A Schur complement for the Bose–Hubbard model on two triangles that share a side

The bonds ⟨ij⟩ are 1–2, 1–3, 2–3, 2–4, 3–4. N bosons have H = −Σ t(bᵢ†bⱼ + bⱼ†bᵢ) + Σ U nᵢ(nᵢ − 1)/2. Enclose the lowest eigenvalue E₀ for
  (a) N = 2; t = 3; U = 4
  (b) N = 2; t = 3; U = 12 on sites 1, 4 and 8 elsewhere
  (c) N = 2; t = 1; U = 6

Bounds, including intermediate ones, are rounded outwards (lower ones down, upper ones up). Percentages come from the rounded numbers as printed.

(a) Use the symmetric wavefunction ψ of the N positions, labelled by the sites' occupations. A hop from a site with n bosons then carries a factor n. No off-diagonal element is positive, so by Perron–Frobenius some ground state is nonnegative and has every symmetry. Up to the site permutations (1 4) and (2 3), the amplitudes (with their weights) are ψ₁ on 2000 (2), ψ₂ on 1100 (8), ψ₃ on 1001 (2), ψ₄ on 0200 (2), ψ₅ on 0110 (2). The weight w counts the configurations that share an amplitude, times N!/Π nᵢ!. H is symmetric for the squared norm Σ wψ², and ⟨H⟩ = Σ wψ(Hψ)/Σ wψ². On the amplitudes, H acts as
  (Hψ)₁ = 4ψ₁ − 12ψ₂
  (Hψ)₂ = −3ψ₁ − 3ψ₂ − 3ψ₃ − 3ψ₄ − 3ψ₅
  (Hψ)₃ = −12ψ₂
  (Hψ)₄ = −12ψ₂ + 4ψ₄ − 6ψ₅
  (Hψ)₅ = −12ψ₂ − 6ψ₄

Single out ψ₂, which has the lowest diagonal entry. Call its index a, and write Hₐₖ for the coefficient of ψₖ in (Hψ)ₐ. The block Q of the other amplitudes has no positive off-diagonal element. So for any positive vector u, it exceeds the diagonal matrix of the ratios dₖ = (Qu)ₖ/uₖ by a sum of squares. Eliminating those amplitudes then proves H ≥ E, if E is below every dₖ and Σₖ HₐₖHₖₐ/(dₖ − E) ≤ Hₐₐ − E. With u = (1, …, 1) the ratios are 4, 0, −2, −6, and E = −14.53 passes:
  36/(4 + 14.53) + 36/(0 + 14.53) + 36/(−2 + 14.53) + 36/(−6 + 14.53) ≤ 11.5140 ≤ −3 + 14.53 = 11.53.

With u = (4, 5, 7, 8) the ratios are 4, 0, −20/7, −21/4, and E = −14.46 passes:
  36/(4 + 14.46) + 36/(0 + 14.46) + 36/(−20/7 + 14.46) + 36/(−21/4 + 14.46) ≤ 11.4513 ≤ −3 + 14.46 = 11.46.

For an upper bound, ψ = (5, 8, 7, 8, 10) has Hψ = (−76, −114, −96, −124, −144) and ⟨H⟩ = (−760 − 7296 − 1344 − 1984 − 2880)/(50 + 512 + 98 + 128 + 200) = −3566/247 ≤ −14.4372. Second-order perturbation theory, Hₐₐ − Σₖ HₐₖHₖₐ/(Hₖₖ − Hₐₐ), gives −3 − 36/7 − 12 − 36/7 − 12 ≈ −37.286, provably too low.

Hence −14.46 ≤ E₀ ≤ −14.4372, a gap of 0.16% of the trial energy's depth below the best unsymmetrized configuration (at 0). Numerically (uncertified) E₀ ≈ −14.4510, so the upper bound has 61% of the slack.

(b) Now
  (Hψ)₁ = 12ψ₁ − 12ψ₂
  (Hψ)₂ = −3ψ₁ − 3ψ₂ − 3ψ₃ − 3ψ₄ − 3ψ₅
  (Hψ)₃ = −12ψ₂
  (Hψ)₄ = −12ψ₂ + 8ψ₄ − 6ψ₅
  (Hψ)₅ = −12ψ₂ − 6ψ₄

Single out ψ₂. With u = (1, …, 1) the ratios are 12, 0, 2, −6, and E = −13.85 passes:
  36/(12 + 13.85) + 36/(0 + 13.85) + 36/(2 + 13.85) + 36/(−6 + 13.85) ≤ 10.8493 ≤ −3 + 13.85 = 10.85.

With u = (4, 6, 7, 9) the ratios are 12, 0, 2/7, −14/3, and E = −13.65 passes:
  36/(12 + 13.65) + 36/(0 + 13.65) + 36/(2/7 + 13.65) + 36/(−14/3 + 13.65) ≤ 10.6316 ≤ −3 + 13.65 = 10.65.

For an upper bound, ψ = (4, 8, 7, 7, 10) has Hψ = (−48, −108, −96, −100, −138) and ⟨H⟩ = (−384 − 6912 − 1344 − 1400 − 2760)/(32 + 512 + 98 + 98 + 200) = −640/47 ≤ −13.6170. Second-order perturbation theory gives −3 − 12/5 − 12 − 36/11 − 12 ≈ −32.673, provably too low.

Hence −13.65 ≤ E₀ ≤ −13.6170, a gap of 0.24% of the trial energy's depth below the best unsymmetrized configuration (at 0). Numerically E₀ ≈ −13.6243, so the lower bound has 78% of the slack.

(c) Now
  (Hψ)₁ = 6ψ₁ − 4ψ₂
  (Hψ)₂ = −ψ₁ − ψ₂ − ψ₃ − ψ₄ − ψ₅
  (Hψ)₃ = −4ψ₂
  (Hψ)₄ = −4ψ₂ + 6ψ₄ − 2ψ₅
  (Hψ)₅ = −4ψ₂ − 2ψ₄

Single out ψ₂. With u = (1, …, 1) the ratios are 6, 0, 4, −2, and E = −4.42 passes:
  4/(6 + 4.42) + 4/(0 + 4.42) + 4/(4 + 4.42) + 4/(−2 + 4.42) ≤ 3.4169 ≤ −1 + 4.42 = 3.42.

With u = (4, 9, 6, 11) the ratios are 6, 0, 7/3, −12/11, and E = −4.23 passes:
  4/(6 + 4.23) + 4/(0 + 4.23) + 4/(7/3 + 4.23) + 4/(−12/11 + 4.23) ≤ 3.2204 ≤ −1 + 4.23 = 3.23.

For an upper bound, ψ = (2, 5, 5, 3, 6) has Hψ = (−8, −21, −20, −14, −26) and ⟨H⟩ = (−32 − 840 − 200 − 84 − 312)/(8 + 200 + 50 + 18 + 72) = −367/87 ≤ −4.2183. Second-order perturbation theory gives −1 − 4/7 − 4 − 4/7 − 4 ≈ −10.143, provably too low.

Hence −4.23 ≤ E₀ ≤ −4.2183, a gap of 0.28% of the trial energy's depth below the best unsymmetrized configuration (at 0). Numerically E₀ ≈ −4.2225, so the lower bound has 64% of the slack.